Be³⁺ beside a point charge of −3 at a separation of 1, lowest π state: finding a lower bound with a short, complete proof

An electron moves around two fixed point charges on the z axis: A, of charge 4, at z = −0.5, and B, of charge −3, at z = 0.5. Its distances are a from A and b from B. E is the lowest level with angular momentum 1 about the z axis. In atomic units, without the constant Coulomb energy between A and B,
  H = −∇²/2 + V, with V = 3/b − 4/a.
A large variational calculation gives a computed E, which guides the searches but is not used in the proofs. The task is to prove a lower bound without a basis set, and to find an upper bound.

The configurations are |a − b| ≤ 1 ≤ a + b. Let c = (a² + b² − 1)/(2ab), the cosine of the angle between the directions to A and B. The lowest state is unique and has no nodes beyond those that its symmetry forces, so it is χ times a function of a and b, where χ = x + iy. As ∇²χ = 0, ∇²(χf) = χΔf, where Δf = ∇²f + 2∇χ·∇f/χ. Then
  |∇a|² = 1, |∇b|² = 1, ∇a·∇b = c, Δa = 4/a, Δb = 4/b.

The local energy of φ = χ exp(−S) is
  W = Hφ/φ = V + ΔS/2 − |∇S|²/2.
For any state ψ of this form, integration by parts gives ⟨ψ|H − W|ψ⟩ = ∫|∇ψ − ψ∇φ/φ|²/2 ≥ 0, so E ≥ inf W (Barta's inequality). Here S must be finite inside the region. It may have cusps, but no kink across a surface, which would add a delta function to W. To be checked by hand, the proof must be short, so allow at most 25 terms in the numerator of W minus a constant, as one fraction in a and b. Limits are for ε → 0⁺. Proved bounds are rounded outwards, the window comes from the printed bounds, and its percentage is rounded up.

A beam search adds simple terms to S one at a time, within that limit, with constants sized from the variational calculation. At each step it keeps up to three forms of S, judged by their gap to the computed E and the length of the numerator, and in all it tries about 50. The steps below retrace the start of the winning form, and show in hindsight that all but the last fall short of the final bound. Each new term is compared with others that are picked afterwards, from those that do clearly worse, or from the best few of those that are too long for the search.

Start with S = αa + βb, for which
  W = 2(α − 2)/a + (2β + 3)/b − α²/2 − β²/2 − αβc.
A search over simple configurations finds a few that bound inf W from above.
  At a = ε, b = 1 + ε (at A), εW tends to C₁ = 2α − 4, which must not be negative.
  At a = 1/ε, b = 1/ε + 1 (far away, on the axis, on the side of A), W tends to W₁ = −α²/2 − αβ − β²/2.
  At a = 0.5, b = 0.5 (between A and B, in the midplane), W is W₂ = −α²/2 + αβ − β²/2 + 4α + 4β − 2.
So inf W ≤ 5W₁/6 + W₂/6 + 2C₁/5 = −α²/2 − 2αβ/3 − β²/2 + 22α/15 + 2β/3 − 29/15 = −289/375 − (15α + 10β − 22)²/450 − (25β + 14)²/2250. Whatever the coefficients, that is at most −0.77.

Some candidates for a term γf, with all the coefficients optimized (computed):
  f | terms in the numerator | best γ | inf W
  ln(a + b) | 15 | 0.59 | −0.32
  a²/(5 + a²) | 29 | 2.1 | −0.70
  ln(5 + b²) | 18 | 1.0 | −0.76
  ab | 12 | no gain (meaning under about 1% of what is left to gain)
  (a − b)³ | 22 | −0.036 | −0.94
  1/(a² + b²) | 46 | −0.41 | −0.50
The winning form has f = ln(a + b), for which Δf = 4/(a(a + b)) + 4/(b(a + b)) − 2(1 + c)/(a + b)², so that S = αa + βb + γ ln(a + b).
The winning form has one more term, ln(3 + b), which raises inf W to about −0.303 (computed). But no short proof is found beyond this step, so stop here.
This step's optimum has α ≈ 1.74, β ≈ −0.944 and γ ≈ 0.586, and gives inf W ≈ −0.316. To leave room to round the coefficients, aim for E ≥ −0.32. The best bound proved along the way is E ≥ −0.306, with S = 9a/5 − 27b/25 + 9 ln(a + b)/25 + 23 ln(3 + b)/25, but its proof is not short enough to check by hand.

Round the coefficients to fractions one at a time, optimizing the rest again. Repeat with larger denominators, and keep the shortest proof found. With S = 41a/24 − 11b/12 + 7 ln(a + b)/12,
  ∂S/∂a = 41/24 + 7/(12(a + b)) = (14 + 41a + 41b)/(24(a + b))
  ∂S/∂b = 7/(12(a + b)) − 11/12 = −(−7 + 11a + 11b)/(12(a + b))
  ΔS = 41/(6a) − 11/(3b) + 7/(3a(a + b)) + 7/(3b(a + b)) − 7(1 + c)/(6(a + b)²)
Multiply W + 0.32 by D = 28800ab(a + b)², which is positive, one part at a time:
  D(V + 0.32) = 86400a³ + 57600a²b − 144000ab² − 115200b³ + 9216a³b + 18432a²b² + 9216ab³
  DΔS/2 = 8400 + 25200a² + 50400ab + 25200b² − 52800a³ − 7200a²b + 144000ab² + 98400b³
  D|∇S|²/2 = 25ab(14 + 41a + 41b)² − 50(14 + 41a + 41b)(−1 + a² + b²)(−7 + 11a + 11b) + 100ab(−7 + 11a + 11b)²
    = −4900 − 6650a − 6650b + 27450a² + 54900ab + 27450b² + 6650a³ + 19950a²b + 19950ab² + 6650b³ − 22550a⁴ + 9025a³b + 63150a²b² + 9025ab³ − 22550b⁴
  N = D(W + 0.32) = 13300 + 6650a + 6650b − 2250a² − 4500ab − 2250b² + 26950a³ + 30450a²b − 19950ab² − 23450b³ + 22550a⁴ + 191a³b − 44718a²b² + 191ab³ + 22550b⁴
Put a = v + w and b = 1 − v + w, with 0 ≤ v ≤ 1 and w ≥ 0. Then
  N = 16800 − 39609v + 4391w + 90009v² − 158436vw + 2355w² + 360036v²w − 158436vw² + 15528w³ + 360036v²w² + 764w⁴
    Its terms come closest to cancelling near v = 0.22, w = 0.91, so try simple squares, including some that are small there, and choose among them by linear programming:
    = 12000(1 − 5vw)² + 6000w(w − 4v)² + (2 − 9v)²(2201 + 2136w + 1440w²)/2 + 805w(5w − 21v)²/2 + 397(1 − w²)² + 268w²(1 − w)² + 1 + 9v + 119w + 1737v²/2 + 12vw + w² + 51v²w/2 + 9vw² + 3w³/2 + 1716v²w² + 99w⁴
In the final forms, every term is a product of squares and of factors that are nonnegative in the allowed ranges, so W ≥ −0.32 everywhere, and E ≥ −0.32.

For an upper bound, try ψ = χP exp(−S), with S = α(a + b) and P a polynomial. With the parameters optimized (computed), a constant polynomial gives −0.1231. Add up to three more terms, one at a time, for as long as each closes at least 5% of the gap to the computed E and leaves the working short.
For the first of them, 13 candidates are tried. The best, and a few of those that do clearly worse, would give:
  (a − b)³: −0.1700
  b²: −0.1494
  b: −0.1377
  (a − b)²: −0.1231
  ab: −0.1231
Keep (a − b)³.
The other 12 are tried for the next term, and are listed in the same way:
  b³: −0.1855
  b⁴: −0.1876
  ab: −0.1701
Keep b⁴.
The other 11 are tried for the next term, and are listed in the same way:
  a²: −0.1932
  a⁴: −0.2084
  b²: −0.1943
Keep a⁴.

Take S = a + b and P = 13 − 15(a − b)³ + 3b⁴ − a⁴. By the variational principle E ≤ ⟨WP² + |∇P|²/2⟩/⟨P²⟩, where ⟨X⟩ is the mean of X with weight |χ|² exp(−2S). Here
  W = V + ΔS/2 − |∇S|²/2 = −2/a + 5/b − 1 − c
  P² = 169 − 390a³ + 1170a²b − 1170ab² + 390b³ − 26a⁴ + 78b⁴ + 225a⁶ − 1350a⁵b + 3375a⁴b² − 4500a³b³ + 3375a²b⁴ − 1350ab⁵ + 225b⁶ + 30a⁷ − 90a⁶b + 90a⁵b² − 30a⁴b³ − 90a³b⁴ + 270a²b⁵ − 270ab⁶ + 90b⁷ + a⁸ − 6a⁴b⁴ + 9b⁸
  |∇P|²/2 = 2025a⁴(1 − c) + 8100a³b(c − 1) + 12150a²b²(1 − c) + 8100ab³(c − 1) + 2025b⁴(1 − c) + 180a⁵(1 − c) + 360a⁴b(c − 1) + 180a³b²(1 − c) + 540a²b³(1 − c) + 1080ab⁴(c − 1) + 540b⁵(1 − c) + 8a⁶ + 72b⁶ − 48a³b³c
Put a = 0.5(λ + μ) and b = 0.5(λ − μ). The volume element times |χ|² is proportional to (1 − μ²)(λ² − 1)(λ² − μ²), with μ from −1 to 1 and λ from 1 to ∞. Every integrand is then a polynomial times exp(−kλ), and the integrals Aₙ of λⁿ exp(−kλ) obey Aₙ = A₀ + nAₙ₋₁/k.
With the exact means, ⟨P²⟩ ≈ 3229.7 and ⟨WP² + |∇P|²/2⟩ ≈ −668.53, which proves E ≤ −0.2069.

Together, −0.32 ≤ E ≤ −0.2069, a window of 0.1131. The continuum for this symmetry starts at 0, so the state is bound, and the window is at most 55% of its binding energy.